Local energies of the spin-(½, 1) Ising chain with single-ion anisotropy, a field along x and a field along z

Each cell n ∈ ℤ has spins aₙ and bₙ of lengths ½ and 1 (ħ = 1), and

H = Σₙ [aᶻₙbᶻₙ + bᶻₙaᶻₙ₊₁ + (bᶻₙ)² − 0.75 (aˣₙ + bˣₙ) − 0.5 (aᶻₙ + bᶻₙ)].

Bound the ground-state energy per cell, e, by Barta's inequality with Jastrow functions.

Bounds are rounded outwards (lower ones down, upper ones and ⟨H⟩ up), but values after ≈ are rounded to the nearest. Gaps come from the printed bounds.

No off-diagonal element in the z basis is positive. The ground state is then nonnegative, so for any ψ > 0, e is an average of the local energy Hψ/ψ per cell over configurations, and at least its minimum. For spins of length s and z component m, put ψ = φ Π √binomial(2s, s + m). A step from m to m ± 1 then contributes s ∓ m in place of a square root. A pattern lists the sites in the order a₁, b₁, a₂, … and repeats. In patterns, +, 0 and − are m = 1, 0 and −1.

For φ = 1 the local energy is 0.125 on ↑+, −1.375 on ↑0, −0.875 on ↑−, 1.625 on ↓− and −1.125 on ↑0↑−, and a search of all patterns finds nothing lower than −1.375.

For φ = Πₙ u^(aᶻₙ) v^(bᶻₙ) w^((bᶻₙ)²), lowering aᶻₙ multiplies φ by u⁻¹; lowering bᶻₙ, by v⁻¹ w^(−2bᶻₙ + 1) (with the values before the move).

pattern | local energy | at u = 7/6, v = 10/7, w = 8/9
↑+ | 1.25 − 0.375u⁻¹ − 0.75v⁻¹w⁻¹ | 0.3379
↑0 | −0.25 − 0.375(u⁻¹ + v⁻¹w + vw) | −1.2810
↑− | 0.25 − 0.375u⁻¹ − 0.75vw⁻¹ | −1.2768
↓+ | −0.25 − 0.75v⁻¹w⁻¹ − 0.375u | −1.2781
↑0↑− | −0.375(u⁻¹ + vw⁻¹) − 0.1875(v⁻¹w + vw) | −1.2789

Each piece of the local energy depends on at most two consecutive spins, so a configuration is a path through overlapping words, and the lowest is a cycle. The table shows a few, including the lowest from a search of them all, the pattern ↑0, so e ≥ −269/210 ≈ −1.2810.

For φ = Πₙ u^(aᶻₙ + bᶻₙ) v^(2 (aᶻₙbᶻₙ + bᶻₙaᶻₙ₊₁)) w^((bᶻₙ)²), lowering aᶻₙ multiplies φ by u⁻¹ v^(−2bᶻₙ₋₁ − 2bᶻₙ); lowering bᶻₙ, by u⁻¹ v^(−2aᶻₙ − 2aᶻₙ₊₁) w^(−2bᶻₙ + 1).

pattern | local energy | at u = 7/5, v = 4/5, w = 2/3
↑+ | 1.25 − 0.375u⁻¹v⁻⁴ − 0.75u⁻¹v⁻²w⁻¹ | −0.6595
↑0 | −0.25 − 0.375(u⁻¹v⁻²w + u⁻¹ + uv²w) | −1.0209
↑− | 0.25 − 0.375u⁻¹v⁴ − 0.75uv²w⁻¹ | −0.8677
↓+ | −0.25 − 0.75u⁻¹v²w⁻¹ − 0.375uv⁴ | −0.9793
↓− | 2.75 − 0.375uv⁻⁴ − 0.75uv⁻²w⁻¹ | −0.9927

With words of three spins, the search finds no cycle below the pattern ↑0, so e ≥ −1.0209.

A matrix-product state of bond dimension 16 gives e ≤ −0.8982. Each row below optimizes one factor for every product of z components of its type. Distances count places in the order above. The factors printed above were simplified, so a row of the same type can do better. A gap is the distance to −0.8982 as a fraction of that bound's depth below the infinite-temperature energy of 2/3.

products | factors | e ≥ | gap | some lowest patterns | ⟨H⟩ in ψ | time
one site | 3 | −1.280 | 24% | ↑0, ↑−, ↓+ | −0.717 | 0.01 s
pairs, distance ≤ 1 | 5 | −1.003 | 6.7% | ↑0, ↓+, ↓− | −0.878 | 0.01 s
pairs, distance ≤ 2 | 7 | −0.944 | 2.9% | ↑0, ↓+, ↑0↓0 | −0.8946 | 0.02 s
pairs, distance ≤ 3 | 9 | −0.940 | 2.7% | ↑0, ↓+, ↑+↓+ | −0.89249 | 0.03 s
pairs, distance ≤ 4 | 11 | −0.935 | 2.4% | ↑0, ↓+, ↑−↓− | −0.8940 | 0.09 s
pairs, distance ≤ 5 | 13 | −0.935 | 2.4% | ↑0, ↓+, ↑−↓− | not computed | 0.6 s
degree ≤ 4, distance ≤ 1 | 7 | −0.957 | 3.8% | ↑+, ↑0, ↑− | −0.8936 | 0.01 s
degree ≤ 4, distance ≤ 2 | 17 | −0.909 | 0.69% | ↑0, ↑−, ↓+ | −0.89779 | 0.03 s

So local energies and that state give −0.909 ≤ e ≤ −0.8982. The lower bound comes from the optimized factors of the row “degree ≤ 4, distance ≤ 2”, by a separate certificate that is not printed. For comparison, locally translation-invariant density matrices on five spins give e ≥ −0.9000 (0.06 s), a gap of 0.0018, which is 6.0 times narrower than the 0.0108 of local energies. Altogether, with those density matrices, −0.9000 ≤ e ≤ −0.8982.